Raising a lower bound a few operators at a time: the π electrons of triazene with its N1–N2 bond stretched to 1.70 Å

Triazene (H₃N₃, SMILES NN=N, with its heavy atoms numbered from the left), with its N1–N2 bond stretched from 1.32 to 1.70 Å. Bond lengths in Å: N2–N3 1.22. We keep 4 electrons in 3 localized RHF/6-31G* orbitals, and freeze the other 20. Filled in the mean field: 1 = π(N2–N3), 2 = p(N1). Empty: 3 = π*(N2–N3).

Let a_p and b_p remove an up and a down electron from orbital p, and E_pq = a_p†a_q + b_p†b_q. Then H = Σ h_pq E_pq + ½ Σ (pq|rs) (E_pq E_rs − δ_qr E_ps) is defined by these rounded integrals, with h_pq = h_qp and (pq|rs) = (qp|rs) = (rs|pq). Any others are set to zero. That can drop small repulsion integrals, apart from their mean field, which we add to h. With that and the rounding, this H is only a model of the active space. Energies are in millihartree.
h11 = −1566, h22 = −1510, h33 = −1239, h12 = −47, h13 = −75, h23 = 4
(11|11) = 543, (11|22) = 242, (11|33) = 543, (22|22) = 626, (22|33) = 265, (33|33) = 575
(12|12) = 4, (13|13) = 170, (23|23) = 19
(11|12) = −4, (11|13) = −8, (11|23) = 43, (22|12) = 6, (22|13) = 41, (22|23) = −66, (33|13) = 17, (33|23) = 43
(12|13) = 24, (13|23) = −5

E₀ is the lowest energy of this finite-basis H for 4 electrons with total spin 0. ⟨H⟩ is linear in the moments γ_pq = ⟨E_pq⟩ and Γ(pq|rs) = ⟨E_pq E_rs⟩ − δ_qr γ_ps, the spin-free one- and two-electron reduced density matrices (RDMs). As H is real, we can take the state to be real, with γ_pq = γ_qp and Γ(pq|rs) = Γ(rs|pq) = Γ(qp|sr). Minimizing ⟨H⟩ over all values of the moments that meet a chosen set of necessary conditions is a semidefinite program, and gives a lower bound (the variational 2-RDM method, or bootstrap).

Our operators are the excitations E_pq, the triplet excitations M_pq = √6 b_p†a_q, the singlet pairs S_pq = b_q a_p + b_p a_q, the triplet pairs T_pq = √6 a_q a_p, the hole pairs S† and T†, and c_p = √2 a_p and c†. The square roots only clear fractions. Averaging a state over all directions of its spin leaves γ and Γ unchanged, so we always do so, for trial states too. Then γ and Γ determine the averages of our operators' products. Normal ordering gives
⟨E_pq†E_rs⟩ = δ_pr γ_qs + Γ(qp|rs)
⟨M_pq†M_rs⟩ = 3δ_pr γ_qs − Γ(qp|rs) − 2Γ(qs|rp)
⟨S_pq†S_rs⟩ = Γ(pr|qs) + Γ(ps|qr)
For holes, add 2δ_pq w_rs + 2δ_rs w_pq − δ_ps w_rq − δ_rq w_ps to each Γ(pq|rs), where w = δ − γ.

The N-representability conditions that we impose are:
- Sum rules, two for the number of electrons and one for the total spin: R = Σ γ_pp − 4, R_pq = Σ_r Γ(pq|rr) − 3γ_pq and V_pq = Σ_r Γ(pr|rq) are zero.
- Box bounds: 0 ≤ γ_pp ≤ 2, 0 ≤ Γ(pp|qq) ≤ 4, and any other γ is within ±1 and Γ within ±2.
- ⟨A†A⟩ ≥ 0 for each single operator A above.
- The square O†O has ⟨O†O⟩ ≥ 0 for every real combination O of the operators in a chosen basis, so that their moment matrix ⟨A†B⟩ is positive semidefinite. It has a block for each type of operator, and the constant 1 counts as type E. Complete blocks give the P (S, T), Q (S†, T†) and G (E, M) conditions. With only two holes, Q alone would already be exact.

This H is small enough to diagonalize, so we do that first. To make a trial state, we take the main kets of the exact lowest state, and optimize and round their amplitudes. This trial state, which we don't normalize, gives an upper bound. In its kets, pq creates the singlet pair a_p†b_q† + a_q†b_p†, and pp creates a_p†b_p†.
ψ = 500|11 22⟩ − 110|22 33⟩ − 9|12 33⟩ − 6|11 33⟩ + 6|13 22⟩ − 5|11 23⟩
Its energy is U ≈ −4060.722, and its correlation energy, counted from its first ket, is 38. The orbitals hold 1.91, 2.00 and 0.09 electrons. By the gap we mean U minus the lower bound, and by a gain or loss a rise or fall of the lower bound. We also solve with complete blocks beforehand, and use that bound and E₀ to judge our progress and decide when to stop.

We start with an empty basis. The bound is then −5447.

At each step we look for single operators or small groups that would rule out the current minimizer, and shortlist them, mainly by cheap estimates that use ψ. We try each candidate by solving again, and keep the one that raises the bound most per operator. Those that we show or work through are picked afterwards: the winner, and a sample that favours large gains and violations. Choices are made before rounding, and ties or very near ties are broken arbitrarily. Gains, losses and computed bounds follow from the rounded gaps, so a very small gain or loss shows as zero. Moments, matrix entries, weights and other diagnostics are each rounded from unrounded values, so they can disagree in the last digits, or show as zero when small. Numbers are computed in floating point unless they are called proved. Proved bounds are rounded outwards, and the windows between them come from the printed numbers, as do percentages. By the minimizer we mean the optimal moments, taken near their analytic centre if they aren't unique.

The dual solution is a certificate: it writes ⟨H⟩ as the bound plus nonnegative terms, such as weighted squares. A term's slack is its value in ψ, so the slacks add up to the gap and show where the bound, or ψ, falls short. In a tight certificate, an operator's square can therefore have a large weight only if the operator nearly annihilates ψ. A certificate's split into squares isn't unique, so squares that we quote in different places can come from different splits.

Step 1. The gap is 1386. We try 22 candidates, and show 10.
Terms with most slack, taking at most one from each block: 177(2 − Γ(22|23)) has 358; 170(2 + Γ(13|13)) has 269.
(a) The minimizer has Γ(22|23) = 2 (−0.02 in ψ; coefficient −132 in ⟨H⟩, counting every term with this moment) and Γ(13|22) = −2 (0.04 in ψ; coefficient 82 in ⟨H⟩). For A = M22, B = M23 and C = M21,
⟨A†A⟩ = 3γ22 − 3Γ(22|22) = 0
⟨A†B⟩ = 3γ23 − 3Γ(22|23) = −8, ⟨B†B⟩ = 3γ33 − 2Γ(22|33) − Γ(23|32) = 0
⟨A†C⟩ = 3γ12 − 3Γ(12|22) = 6, ⟨B†C⟩ = 3γ13 − Γ(12|23) − 2Γ(13|22) = 6, ⟨C†C⟩ = 3γ11 − 2Γ(11|22) − Γ(12|21) = 0
So O = A + B − 0.9C has ⟨O†O⟩ = −38, against less than 0.1 in ψ.
Adding M21, M22 and M23 would constrain Γ(22|23), Γ(13|22), Γ(12|23) and γ12, whose box-bound terms have slack 358 + 65 + 32 + 28 = 483. They gain 654.
(b) The minimizer has Γ(13|13) = −2 (−0.42 in ψ; coefficient 170 in ⟨H⟩), γ11 = 2, γ33 = 0 and Γ(13|31) = 0. For O = E13 + 0.6 E31,
⟨O†O⟩ = [γ33 + Γ(13|31)] + 0.36[γ11 + Γ(13|31)] + 1.2Γ(13|13) = 0.00 + 0.72 − 2.40 = −1.68, against 0.28 in ψ.
Adding E13 and E31 would constrain Γ(13|13), whose box-bound term has slack 269. They gain 286.
(c) The minimizer has Γ(22|23) = 2 (−0.02 in ψ; coefficient −132 in ⟨H⟩), γ23 = −0.67 (−0.02 in ψ; coefficient 8 in ⟨H⟩), γ22 = 2, Γ(22|22) = 2, Γ(22|33) = 0 and Γ(23|32) = 0. For O = M22 + M23,
⟨O†O⟩ = [3γ22 − 3Γ(22|22)] + [3γ33 − 2Γ(22|33) − Γ(23|32)] + 2[3γ23 − 3Γ(22|23)] = 0.00 + 0.00 − 16.02 = −16.02, against less than 0.1 in ψ.
Adding M22 and M23 would constrain Γ(22|23), whose box-bound term has slack 358. They gain 518.
Gains from other candidates: M21 and M23 → 96; M22, M23 and M33 → 614; M22 and M32 → 339; S11, S23 and S33 → 479; S11† and S33† → 304; S12† and S23† → 96; S22† and S23† → 518.
We keep M22 and M23. Since M23 puts an electron into the nearly full p(N1), it nearly annihilates ψ, and its square averages to only 0.0027 there. The new certificate has M23 in the square of M23 + 0.71 M22, with weight 53.

Step 2. The gap is 868. We try 22 candidates, and show 10.
(a) The minimizer has Γ(13|13) = −2 (−0.42 in ψ; coefficient 170 in ⟨H⟩), γ11 = 2, γ33 = 0, Γ(11|11) = 2 and Γ(33|33) = 0. For O = S11† + 0.6 S33†,
⟨O†O⟩ = [4 − 4γ11 + 2Γ(11|11)] + 0.36[4 − 4γ33 + 2Γ(33|33)] + 2.4Γ(13|13) = 0.00 + 1.44 − 4.80 = −3.36, against 0.55 in ψ.
Adding S11† and S33† would constrain Γ(13|13), whose box-bound term has slack 269. They gain 303.
(b) The minimizer has Γ(12|13) = −2 (0.00 in ψ; coefficient 48 in ⟨H⟩), γ22 = 2, Γ(22|33) = 0 and Γ(23|32) = 0. For O = S11† + S23†,
⟨O†O⟩ = [4 − 4γ11 + 2Γ(11|11)] + [2 − γ22 − γ33 + Γ(22|33) + Γ(23|32)] + 4Γ(12|13) = 0.00 + 0.00 − 8.00 = −8.00, against 0.17 in ψ.
Adding S11† and S23† would constrain Γ(12|13), whose box-bound term has slack 96. They gain 96.
Gains from other candidates: E13 and E31 → 285; M13 → 118; M21 → 136; M33 → 96; S11, S12 and S33 → 324; S11 and S33 → 287; S12, S23 and S33 → 208; S12† and S23† → 96.
We keep S11† and S33†. To see why S11† and S33† go together, note that S11†|22 33⟩ = S33†|11 22⟩. These kets have amplitudes −110 and 500 in ψ, so they cancel in S11† + 0.22 S33†. Its square averages to 0 in ψ, against 0.18 for S11† alone. The new certificate has S33† in the square of S11† + 0.22 S33†, with weight 196, and its cross terms with S33† supply all of the coefficient 170 of Γ(13|13) in ⟨H⟩.

In tables, O combines the new operators, and perhaps some already in the basis, so that its square has a negative average at the minimizer.

Step 3. The gap is 565. We try 22 candidates, and show 9.
Slack in each block or other part of the certificate, leaving out any that rounds to zero: box bounds 564, single operators 1.
The off-diagonal moments that lower the minimizer's energy most, relative to ψ, are Γ(11|23) = −2 (−0.04 in ψ; coefficient 86 in ⟨H⟩), Γ(13|22) = −2 (0.04 in ψ; coefficient 82 in ⟨H⟩), Γ(12|31) = −2 (0.02 in ψ; coefficient 48 in ⟨H⟩) and Γ(12|13) = −2 (0.00 in ψ; coefficient 48 in ⟨H⟩).
The minimizer has Γ(12|13) = −2 (0.00 in ψ; coefficient 48 in ⟨H⟩), γ11 = 1.91, γ22 = 2, γ33 = 0.09, Γ(11|11) = 1.91, Γ(22|33) = 0.18 and Γ(23|32) = −0.09. For O = S11† + S23†,
⟨O†O⟩ = [4 − 4γ11 + 2Γ(11|11)] + [2 − γ22 − γ33 + Γ(22|33) + Γ(23|32)] + 4Γ(12|13) = 0.18 + 0.00 − 8.00 = −7.82, against 0.17 in ψ.
Adding S23† would constrain Γ(12|13) and Γ(23|33), whose box-bound terms have slack 96 + 26 = 122. It gains 142.
Other candidates:
add | O | ⟨O†O⟩ | in ψ | gain
E13, E21 | E13 + E21 | −3.9 | 0.09 | 96
M13 | M13 − M22 | −12 | 0.3 | 117
M21 | M21 − M22 | −12 | <0.1 | 136
M31 | M22 − 0.6 M31 | −5.1 | 2.1 | 103
S11, S12, S13 | S13 + 0.8 S12 − 0.7 S11 | −13 | 3.0 | 185
S11, S13 | S13 − 0.6 S11 | −3.4 | 1.3 | 98
S12†, S23† | S12† + S23† | −8.0 | <0.01 | 278
S13† | S11† − S13† | −7.8 | 0.16 | 146
We keep S13†, which puts a singlet pair into π(N2–N3) and π*(N2–N3). Since S13† puts an electron into the nearly full π(N2–N3), it nearly annihilates ψ, and its square averages to only 0.0005 there. The new certificate has S13† in the square of S13† − 0.06 S11† + …, with weight 282.

Step 4. The gap is 419. We try 22 candidates, and show 10.
Terms with most slack: 48(2 + Γ(12|13)) has 96; 25(2 + Γ(12|23)) has 50; 23(2 + Γ(12|31)) has 46.
(a) The minimizer has Γ(12|22) = −1 (0.01 in ψ; coefficient 12 in ⟨H⟩), γ12 = 1 (0.01 in ψ; coefficient −94 in ⟨H⟩), γ11 = 1.91, γ22 = 2, Γ(11|22) = 3.82, Γ(12|21) = −1.91 and Γ(22|22) = 2. For O = M21 − M22,
⟨O†O⟩ = [3γ11 − 2Γ(11|22) − Γ(12|21)] + [3γ22 − 3Γ(22|22)] − 2[3γ12 − 3Γ(12|22)] = 0.00 + 0.00 − 12.00 = −12.00, against less than 0.1 in ψ.
Adding M21 would constrain Γ(12|23) and γ12, whose box-bound terms have slack 50 + 28 = 78. It gains 90.
(b) The minimizer has Γ(12|23) = −2 (−0.02 in ψ; coefficient 0 in ⟨H⟩), γ33 = 0.09, Γ(11|33) = 0.00, Γ(13|22) = 0.99 and Γ(13|31) = 0.00. For O = M13 − M22,
⟨O†O⟩ = [3γ33 − 2Γ(11|33) − Γ(13|31)] + [3γ22 − 3Γ(22|22)] + 2[2Γ(12|23) + Γ(13|22)] = 0.27 + 0.00 − 6.02 = −5.75, against 0.28 in ψ.
Adding M13 would constrain Γ(12|23) and Γ(12|33), whose box-bound terms have slack 50 + 44 = 94. It gains 72.
(c) The minimizer has Γ(11|12) = 2 (0.00 in ψ; coefficient −8 in ⟨H⟩) and Γ(12|13) = −2 (0.00 in ψ; coefficient 48 in ⟨H⟩). For A = M21, B = M11 and C = M13,
⟨A†A⟩ = 3γ11 − 2Γ(11|22) − Γ(12|21) = 0
⟨A†B⟩ = −3Γ(11|12) = −6, ⟨B†B⟩ = 3γ11 − 3Γ(11|11) = 0.00
⟨A†C⟩ = −3Γ(12|13) = 6, ⟨B†C⟩ = 3γ13 − 3Γ(11|13) = 0.01, ⟨C†C⟩ = 3γ33 − 2Γ(11|33) − Γ(13|31) = 0.27
So O = A + 0.7B − 0.7C has ⟨O†O⟩ = −17, against 0.1 in ψ.
Adding M11, M13 and M21 would constrain Γ(12|13), Γ(12|23), Γ(12|31), Γ(12|33) and 3 more, whose box-bound terms have slack 96 + 50 + 46 + 44 + 90 = 326. They gain 353, and separately they gain 96, 72 and 90.
Gains from other candidates: E12, E13 and E21 → 195; M11 → 96; M11, M21 and M31 → 206; M31 → 66; S23 and S33 → 93; S12† → 136; S23† → 142.
We keep S23†, which puts a singlet pair into p(N1) and π*(N2–N3).

Step 5. The gap is 276.6. We try 22 candidates, and show 10.
Terms with most slack: 36(2 − Γ(12|33)) has 71; 25(2 + Γ(12|23)) has 50.
Off the diagonal, the energy is lowered most by γ13 = 1.00 (0.02 in ψ; coefficient −150 in ⟨H⟩), Γ(22|23) = 0.96 (−0.02 in ψ; coefficient −132 in ⟨H⟩) and Γ(12|31) = −2 (0.02 in ψ; coefficient 48 in ⟨H⟩).
The minimizer has Γ(12|31) = −2 (0.02 in ψ; coefficient 48 in ⟨H⟩), γ22 = 2.00, γ23 = 0.96, γ33 = 0.09, Γ(12|21) = −1.91 and Γ(13|31) = 0.00. For O = E12 + E13,
⟨O†O⟩ = [γ22 + Γ(12|21)] + [γ33 + Γ(13|31)] + 2[γ23 + Γ(12|31)] = 0.09 + 0.09 − 2.08 = −1.90, against 0.19 in ψ.
Adding E12 and E13 would constrain Γ(12|31), whose box-bound term has slack 48. They gain 44.5.
Other candidates:
add | O | ⟨O†O⟩ | in ψ | gain
E21, E33 | E21 − E33 | −3.8 | 0.16 | 70.8
M12 | M12 − M22 | −5.7 | 0.33 | 19.6
M13 | M13 − M22 | −5.7 | 0.28 | 120.1
M21 | M21 − M22 | −12 | <0.1 | 89.8
M31 | M23 + 0.6 M31 | −5.1 | 1.9 | 61.8
S13, S23 | S13 − S23 | −1.9 | 0.08 | 70.1
S12† | S12† − 0.6 S11† − 0.6 S33† | −6.4 | 0.77 | 139.2
S22† | S11† + S22† | −7.8 | 0.21 | 46.0
T12, T13, T23 | T13 − T23 − 0.6 T12 | −11 | 2.3 | 139.5
We keep S12†, which puts a singlet pair into π(N2–N3) and p(N1). Note that S12†|12 33⟩ = −S33†|11 22⟩. These kets have amplitudes −9 and 500 in ψ, so they cancel in S12† − 0.018 S33†. Its square averages to 0 in ψ, against 0.0012 for S12† alone. The new certificate has S12† in the square of S12† + 0.06 S23† + 0.05 S13† − 0.011 S33† + …, with weight 221, and its cross terms with S12† supply 24 of the coefficient 48 of Γ(12|31) in ⟨H⟩.

Step 6. The gap is 137.4. We try 22 candidates, and show 7.
(a) The minimizer has Γ(12|12) = −2 (0.01 in ψ; coefficient 4 in ⟨H⟩), γ11 = 1.91, γ22 = 2.00, Γ(11|11) = 1.91 and Γ(22|22) = 2.00. For O = S11† + S22†,
⟨O†O⟩ = [4 − 4γ11 + 2Γ(11|11)] + [4 − 4γ22 + 2Γ(22|22)] + 4Γ(12|12) = 0.18 + 0.00 − 8.00 = −7.82, against 0.21 in ψ.
Adding S22† would constrain γ12, Γ(23|23) and Γ(12|12), whose box-bound terms have slack 91 + 38 + 8 = 137. It gains 137.4.
(b) The minimizer has Γ(23|23) = −2 (−0.02 in ψ; coefficient 19 in ⟨H⟩), γ33 = 0.09, Γ(22|33) = 0.18 and Γ(23|32) = −0.09. For O = M23 − 0.6 M32,
⟨O†O⟩ = [3γ33 − 2Γ(22|33) − Γ(23|32)] + 0.36[3γ22 − 2Γ(22|33) − Γ(23|32)] + 3.6Γ(23|23) = 0.00 + 2.06 − 7.20 = −5.14, against 2.0 in ψ.
Adding M32 would constrain Γ(23|23), whose box-bound term has slack 38. It gains 37.7.
Gains from other candidates: the constant and E21 → 82.9; E11, E12 and E21 → 72.5; M21 → 91.3; S11, S22 and S33 → 45.0; c1† and c2† → 90.9.
We keep S22†, which puts a singlet pair into p(N1). Note that S22†|11 33⟩ = S33†|11 22⟩. These kets have amplitudes −6 and 500 in ψ, so they cancel in S22† + 0.012 S33†. Its square averages to 0 in ψ, against 0.00055 for S22† alone. The new certificate has S22† in the square of S22† − 0.16 S23† + 0.07 S12† + 0.014 S33† + …, with weight 350, and its cross terms with S22† supply −92 of the coefficient −94 of γ12 in ⟨H⟩.

With 8 operators added, the bound is −4060.723 and the gap is 0.001. We stop here, because little is left to gain in this way.

Completing every block, which gives all of P, Q and G, would leave a gap of 0.001. Adding the T1 and T2 conditions as well, ⟨O†O + OO†⟩ ≥ 0 for every cubic O, would leave 0.001.

A cheaper search takes the candidate with the highest score per operator at each step, without trying the others. Let −v be the lowest eigenvalue that the candidate's block would have at the minimizer, and s the average in ψ of that eigenvector's square. To offset the factors √6, we divide the violations in blocks M, T and T† by 3 before comparing them. From the same start, each score picks up to 8 operators, and stops sooner if it finds no candidate that fits. These are its picks, and the gap after each:
By the violation v: S22† and S23† → 868; S11† → 764; S12† → 626; S33† → 218.6; S13† → 0.001.
By the relative violation v/(v + s): S12† and S22† → 1346; S13† → 1168; S23† → 636; S11† → 362; S33† → 0.001.
By their product v²/(v + s): S22† and S23† → 868; S12† → 732; S11† → 626; S13† → 362; S33† → 0.001.
The search above left 0.001 after 8 operators.

For a proof in whole numbers, we take the conditions that we chose, and leave out operators or split blocks wherever that loses little. We then search for whole numbers near their sum-of-squares certificate for 20⟨H⟩, by lattice reduction and simulated annealing, having found nothing good enough for 4⟨H⟩ or 10⟨H⟩. Each Gram matrix Z below is given by its lower triangle. It is positive semidefinite, since in Gaussian elimination every pivot is positive, and so Σ Z_AB ⟨A†B⟩ ≥ 0.

S12†: 7521
S22†: 460 6979
S13†: 240 0 5656
S23†: 250 −1090 350 4003
S11†: 360 20 −240 240 3927
S33†: −50 95 10 0 850 189
Pivots: 7521, 6951, 5648, 3799, 3883, 0.29

Sum rules: −596 R + 613 R11 − 700 R12 + 1140 R13 − 3294 R22 + 1240 R23 + 4591 R33 − 3037 V11 − 900 V12 − 500 V13 − 4404 V22 + 480 V23 + 781 V33
Subtract the averages of all these from 20⟨H⟩. For example, these coefficients of 20⟨H⟩ split as follows:
γ13: −3000 = 420 (S†) − 3420 (sum rules)
Γ(11|23): 1720 = 480 (S†) + 1240 (sum rules)
Γ(12|21): 80 = 7521 (S†) − 7441 (sum rules)
Γ(12|31): 960 = 480 (S†) + 480 (sum rules)
Γ(13|13): 3400 = 3400 (S†)
Γ(13|22): 1640 = 500 (S†) + 1140 (sum rules)
Γ(22|23): −2640 = −4360 (S†) + 1720 (sum rules)
Γ(23|32): 380 = 4003 (S†) − 3623 (sum rules)
The remainder is −81124 − 46γ22 + 4γ33, which by the box bounds is at least −81216.
So E₀ ≥ −81216/20. The computed bound was −4060.723, so this shorter proof gives up 0.077.

With the trial state, we have proved −4060.800 ≤ E₀ ≤ −4060.721, a window of 0.079, or 0.21% of ψ's correlation energy. Our earlier diagonalization gave E₀ ≈ −4060.723, so the lower bound is off by 0.077 and the upper by 0.002.